Free energy of the six-state clock antiferromagnet on the Lieb lattice

The infinite Lieb lattice has sites A, B and C in each cell (x,y). The bonds are A–B, A–B(−1,0), A–C, A–C(0,−1) and their translates, where a bare letter means cell 0. Each site has an angle θ of 0 to 5 times 60°, and cᵢⱼ = 2cos(θᵢ − θⱼ). The Boltzmann weight has a factor (2/3)^cᵢⱼ for each bond. Z sums these weights on a box of N sites with free boundaries. Bound p = lim (ln Z)/N, which is −βf per site.

Bounds are rounded outwards (lower ones down, upper ones up). Gaps and percentages come from the printed numbers.

Give the states 0, 1, 2, 3, 4, 5 independent probabilities (13/32, 7/32, 1/16, 1/32, 1/16, 7/32) on A; (2/33, 1/11, 7/33, 1/3, 7/33, 1/11) on B and C. By Gibbs–Bogoliubov, p is at least any state's entropy plus its mean log weight, here 1.5819 − 0.5581 ln(2/3), so p ≥ 1.8081.

Order the sites by y, then x, then letter, and write the weight as a product of one factor W per site, which depends on that site and on a few earlier ones, its shield. Summing over the last site turns its W into a number R(shield), and so on backwards, so each site multiplies Z by between min R and max R. Moving a positive factor from some sites in one W to their translates in another leaves p unchanged, and can make R more even. Each site is numbered 0, and its shield 1, 2, … is the first k of its list, but always includes those before the semicolon, with which it interacts.
A: B(−1,0), C(0,−1); C(1,−1), C(−1,0), C(2,−1)
B: A; C(1,−1), C(2,−1), C(3,−1), C(−1,0)
C: A; C(−1,0), C(−2,0), B, C(1,−1)
Shield states are listed up to rotations and reflections of all the spins together.

With nothing moved, only the sites that interact with site 0 matter.
A: W = (2/3)^(c₀₁ + c₀₂), so R(00) = 0.198 + 2×0.444 + 2×2.250 + 5.063 ≈ 10.65, R(01) = 2×0.2963 + 2 + 2×3.3750 ≈ 9.343, R(02) = 2×0.667 + 0.444 + 2×1.500 + 2.250 = 7.028, R(03) = 6 = 6.000.
B: W = (2/3)^c₀₁, and R = 4/9 + 2×2/3 + 2×3/2 + 9/4 = 253/36 always.
C: W = (2/3)^c₀₁, and R = 4/9 + 2×2/3 + 2×3/2 + 9/4 = 253/36 always.
Hence, rounding outwards, 6.000 × 253/36 × 253/36 ≤ e^(3p) ≤ 10.65 × 253/36 × 253/36, and 1.897 ≤ p ≤ 2.089.

At k = 2, move factors from 1,2 of A to 0,2 of B.
A: W = (2/3)^(c₀₁ + c₀₂) · (7/8)^c₁₂, so R(00) = 0.151 + 2×0.340 + 2×1.723 + 3.876 = 8.153, R(01) = 2×0.2593 + 2×0.8750 + 2×2.9531 ≈ 8.175, R(02) = 2×0.7619 + 0.5079 + 2×1.7143 + 2.5714 ≈ 8.032, R(03) = 6×1.3061 ≈ 7.837.
B: W = (2/3)^c₀₁ · (8/7)^c₀₂, so R(00) = 0.5805 + 2×0.7619 + 2×1.3125 + 1.7227 = 6.452, R(01) = 0.508 + 0.871 + 1.714 + 1.969 + 1.148 + 0.583 = 6.793, R(02) = 0.389 + 0.762 + 1.959 + 2.571 + 1.313 + 0.510 = 7.504, R(03) = 0.3403 + 2×0.5833 + 2×1.7143 + 2.9388 ≈ 7.874.
C: W = (2/3)^c₀₁, and R = 4/9 + 2×2/3 + 2×3/2 + 9/4 = 253/36 always.
Hence, rounding outwards, 7.836 × 6.451 × 253/36 ≤ e^(3p) ≤ 8.175 × 7.875 × 253/36, and 1.957 ≤ p ≤ 2.039.

At k = 3, move factors from 1,2 of A to 0,2 of B; 1,3 of A to 0,3 of B; 2,3 of A to 2,0 of C and 1,2 of B to 0,3 of A.
A: W = (2/3)^(c₀₁ + c₀₂) · (13/15)^c₁₂ · (64/65)^(c₁₃ + c₂₃) · (19/20)^c₀₃, so R(000) = 8.026, R(001) = 8.022, R(002) = 8.004, R(003) = 0.175 + 2×0.374 + 2×1.708 + 3.651 = 7.990, R(010) = R(011) = 8.144, R(012) = R(015) = 8.114, R(013) = R(014) = 8.076, R(020) = R(022) = 8.158, R(021) = 2×0.7085 + 0.4487 + 2×1.7662 + 2.7888 ≈ 8.187, R(023) = R(025) = 8.098, R(024) = 8.065, and otherwise R = 8.009.
B: W = (2/3)^c₀₁ · (15/13)^c₀₂ · (65/64)^c₀₃ · (20/19)^c₁₂. The 20 sums run from R(000) = 0.6763 + 2×0.8657 + 2×1.4183 + 1.8154 ≈ 7.060 to R(033) = 0.2921 + 2×0.5134 + 2×1.5864 + 2.7886 ≈ 7.280.
C: W = (2/3)^c₀₁ · (65/64)^c₀₂, so R(000) = R(001) = R(002) = R(003) = 0.4584 + 2×0.6771 + 2×1.4769 + 2.1813 ≈ 6.948, R(020) = R(021) = R(022) = R(023) = R(024) = R(025) = 0.438 + 0.677 + 1.547 + 2.285 + 1.477 + 0.646 = 7.070, R(030) = R(031) = R(032) = R(033) = 0.4309 + 2×0.6564 + 2×1.5234 + 2.3209 ≈ 7.111, and otherwise R = 6.988.
Hence, rounding outwards, 7.990 × 7.059 × 6.947 ≤ e^(3p) ≤ 8.187 × 7.281 × 7.112, and 1.990 ≤ p ≤ 2.017.

Next, arbitrary moved factors are optimized for each side separately, the lower one by a local search. The upper bound is then the Markov entropy decomposition, which replaces the entropy per site by that of a site given its shield. Gaps are relative to Δ = p − 1.7918, the gain over uniformly random states, which is 0.211 at the midpoint of the best bounds.
k | shield states | p ≥ | p ≤ | gap/Δ | time
1 | 6 | 1.913 | 2.089 | 83% | 0.1 s
2 | 12 | 1.968 | 2.037 | 33% | 0.1 s
3 | 60 | 1.994 | 2.012 | 8.5% | 0.3 s
4 | 336 | 1.997 | 2.009 | 5.7% | 0.9 s
5 | 1,968 | 2.0016 | 2.0041 | 1.2% | 18 s

Adding C(2,−1) for A, C(−1,0) for B and C(1,−1) for C at k = 5 divides the gap by 4.8, while adding C(−1,0) for A, C(3,−1) for B and B for C at k = 4 removes 33% of it. The Bethe approximation, 2.0026, is not excluded by the bounds. At k = 4, the upper bound is 2.089 with nothing moved, no better with one-site factors and 2.009 with pairs, as with all factors.

The local distribution that attains the k = 5 upper bound has, uncertified, ⟨cᵢⱼ⟩ = −0.768, against −0.419 in the product state. With the weight (2/3)^(cᵢⱼ) changed to w^(cᵢⱼ), the bounds on p are these.
w | product state ≥ | k = 4 ≥ | k = 4 ≤
1/3 | 3.077 | 3.125 | 3.216
1/2 | 2.202 | 2.347 | 2.413
3/5 | 1.910 | 2.106 | 2.135
2/3 | 1.808 | 1.997 | 2.009
3/4 | 1.791 | 1.8987 | 1.9012
4/5 | 1.791 | 1.85698 | 1.85773
7/8 | 1.791 | 1.815399 | 1.815459